Order of two Bloch levels at M in a hexagonal lattice with space group P6cc

A particle in the infinite continuum has H = −∇² + V, with

V = −C₁ − 0.3 C₂
C₁ = sin 2z
C₂ = [cos(3x − 2y) − cos(3x − y) − cos(2x − 3y) + cos(2x + y) + cos(x − 3y) − cos(x + 2y)] cos z

The coordinates are the phases bᵢ·r of the cell's reciprocal basis, so ∇² = ∂x² + ∂x∂y + ∂y² + 1.5∂z², with energies in units of ħ²b₁²/2m. Reciprocal vectors G = (h, j, l) have integer entries, and |G|² = h² + hj + j² + 1.5l².

At Bloch vector k = (1/2, 0, 0), sector A is even under (x, y, z) → (−x, −x + y, z + π) and (−x, −y, z). Sector B is odd under (−x, −x + y, z + π) and (−x, −y, z). Bound their lowest levels, E_A and E_B, and Δ = E_B − E_A.

Bounds and percentage ranges are rounded outwards (lower limits down, upper ones up), and each term in a sum's upper bound is rounded up. Percentages, and bounds on Δ for this V, come from the printed numbers.

Term by term V ≥ −(1×1 + 0.3×6) = −2.8, and subdividing the cell proves V ≥ v = −1.89.

Sector A has symmetrized waves of kinetic energy 0.25, 0.75, 1.75, …, of which seven are needed.

function | kinetic energy t | mean square
f₁ = cos(x/2) | 0.25 | 1/2
f₂ = cos(5x/2 − y) cos z − cos(3x/2 + y) cos z | 6.25 | 1/2
f₃ = cos(x/2) sin 2z | 6.25 | 1/4
f₄ = cos(5x/2 − 2y) cos z − cos(x/2 + 2y) cos z | 6.75 | 1/2
f₅ = cos(5x/2 − 3y) cos z − cos(x/2 − 3y) cos z | 9.25 | 1/2
f₆ = cos(7x/2 − 2y) cos z − cos(3x/2 + 2y) cos z | 10.75 | 1/2
f₇ = cos(7x/2 − y) cos z − cos(5x/2 + y) cos z | 11.25 | 1/2

C₁f₁ = f₃
C₂f₁ = −(1/2) f₂ + (1/2) f₄ − (1/2) f₅ + (1/2) f₆ − (1/2) f₇
Vf₁ = 0.15 f₂ − f₃ − 0.15 f₄ + 0.15 f₅ − 0.15 f₆ + 0.15 f₇

So f₁ has energy θ = 0.25, and squared couplings (after normalization) w₂ = 0.15² = 0.0225, w₃ = 1²/2 = 0.5, w₄ = 0.15² = 0.0225, w₅ = 0.15² = 0.0225, w₆ = 0.15² = 0.0225 and w₇ = 0.15² = 0.0225. W = V − v is nonnegative with mean 1.89 in f₁, so Cauchy–Schwarz gives W ≥ |Wf₁⟩⟨Wf₁|/⟨f₁, Wf₁⟩ (Aronszajn). This rank-one term lifts the lowest level of −∇² + v from −1.64 to at least E, for any E between that and the next level, −1.14, at which Σ w/(t + v − E) ≤ 1.89²/(E + 1.64) − 1.89. At E = −1.15 the left side is 0.5225/5.51 + 0.0225/6.01 + 0.0225/8.51 + 0.0225/10.01 + 0.0225/10.51 ≤ 0.095 + 0.004 + 0.003 + 0.003 + 0.003 = 0.108 and the right is at least 5.4, so E_A ≥ −1.15. V averages 0 in f₃, so f₁ + u f₃ has energy (0.25 − u + 3.125 u²)/(1 + 0.5 u²), and u = 0.16 gives E_A ≤ 0.17.

Sector B starts at t = 0.25, 1.75, 2.25, …, of which eight are needed.

function | t | mean square
g₁ = sin(x/2) | 0.25 | 1/2
g₂ = sin(5x/2 − y) cos z − sin(3x/2 + y) cos z | 6.25 | 1/2
g₃ = sin(x/2) sin 2z | 6.25 | 1/4
g₄ = sin(5x/2 − 2y) cos z − sin(x/2 + 2y) cos z | 6.75 | 1/2
g₅ = sin(3x/2 − 3y) cos z | 8.25 | 1/4
g₆ = sin(5x/2 − 3y) cos z + sin(x/2 − 3y) cos z | 9.25 | 1/2
g₇ = sin(7x/2 − 2y) cos z − sin(3x/2 + 2y) cos z | 10.75 | 1/2
g₈ = sin(7x/2 − y) cos z − sin(5x/2 + y) cos z | 11.25 | 1/2

C₁g₁ = g₃
C₂g₁ = (1/2) g₂ − (1/2) g₄ + g₅ − (1/2) g₆ + (1/2) g₇ − (1/2) g₈
Vg₁ = −0.15 g₂ − g₃ + 0.15 g₄ − 0.3 g₅ + 0.15 g₆ − 0.15 g₇ + 0.15 g₈

Here θ = 0.25, and w₂ = 0.15² = 0.0225, w₃ = 1²/2 = 0.5, w₄ = 0.15² = 0.0225, w₅ = 0.3²/2 = 0.045, w₆ = 0.15² = 0.0225, w₇ = 0.15² = 0.0225 and w₈ = 0.15² = 0.0225. Now W has mean 1.89, and E = −0.15 lies between −1.64 and −0.14. The sum is 0.5225/4.51 + 0.0225/5.01 + 0.045/6.51 + 0.0225/7.51 + 0.0225/9.01 + 0.0225/9.51 ≤ 0.116 + 0.005 + 0.007 + 0.003 + 0.003 + 0.003 = 0.137, against 1.89²/1.49 − 1.89 ≥ 0.507, so E_B ≥ −0.15. V averages 0 in g₃, so g₁ + u g₃ has energy (0.25 − u + 3.125 u²)/(1 + 0.5 u²), and u = 0.16 gives E_B ≤ 0.17.

So far −0.32 ≤ Δ ≤ 1.32, which leaves the order open. Now let P project on a sector's n functions of least kinetic energy, listed above or not. Ritz's upper bound ignores the rest. Schur's lower bound keeps the couplings to them, but lowers V to −1.89 among them. Aronszajn's lowers W = V + 1.89 ≥ 0 to WP(PWP)⁻¹PW, and also bounds the second level, which Temple's inequality needs.

sector | n | Ritz (upper) | Schur | Aronszajn | Temple | (upper − best lower)/splitting | time
A | 1 | 0.25 | −1.15 | −1.15 | no bound | 2.5×10⁴% | 2 ms
A | 3 | 0.25 | 0.11 | 0.12 | −5.32 | 2343% | 3 ms
A | 7 | 0.25 | 0.11 | 0.12 | −1.42 | 2343% | 4 ms
A | 16 | 0.165 | 0.150 | 0.151 | −0.042 | 252% | 6 ms
A | 37 | 0.1559 | 0.1531 | 0.1531 | 0.0985 | 50% | 11 ms
A | 82 | 0.15375 | 0.15349 | 0.15349 | 0.14300 | 4.7% | 27 ms
A | 183 | 0.15351647 | 0.15351565 | 0.15351566 | 0.15346004 | 0.015% | 0.1 s
B | 1 | 0.25 | −0.15 | −0.15 | no bound | 7208% | 4 ms
B | 5 | 0.25 | 0.10 | 0.11 | −0.37 | 2523% | 5 ms
B | 11 | 0.25 | 0.10 | 0.11 | −0.24 | 2523% | 7 ms
B | 26 | 0.1550 | 0.1465 | 0.1466 | 0.1057 | 151% | 13 ms
B | 59 | 0.14829 | 0.14793 | 0.14794 | 0.14359 | 6.3% | 22 ms
B | 133 | 0.1479719 | 0.1479660 | 0.1479661 | 0.1478642 | 0.10% | 65 ms
B | 220 | 0.14796677 | 0.14796641 | 0.14796641 | 0.14795756 | 0.0065% | 0.2 s

Hence −0.00555006 ≤ Δ ≤ −0.00554889, and B is lower. The table's percentages take the splitting as 0.005549475. Among all the levels at this k (uncertified), E_A is band 2 and E_B is band 1.

First-order perturbation theory gives Δ = 0, missing the splitting. Second order gives 0.25 − 0.5225/6 − 0.0225/6.5 − 0.0225/9 − 0.0225/10.5 − 0.0225/11 ≈ 0.152767 for A, which is provably too low, by 13% to 14% of |Δ|. For B it gives 0.25 − 0.5225/6 − 0.0225/6.5 − 0.045/8 − 0.0225/9 − 0.0225/10.5 − 0.0225/11 ≈ 0.147142, which is provably too low, by about 15% of |Δ|.

By Hellmann–Feynman, ⟨C⟩ is a level's slope in that term's amplitude. Every term has mean 0 in f₁ and g₁. The means in the converged states are uncertified, and the last column is proved.

term | mean in state A | in state B | Δ without the term
C₁ | 0.16 | 0.16 | [−0.00553, −0.00552]
C₂ | 0.10 | 0.13 | [−0.000001, 0.000001]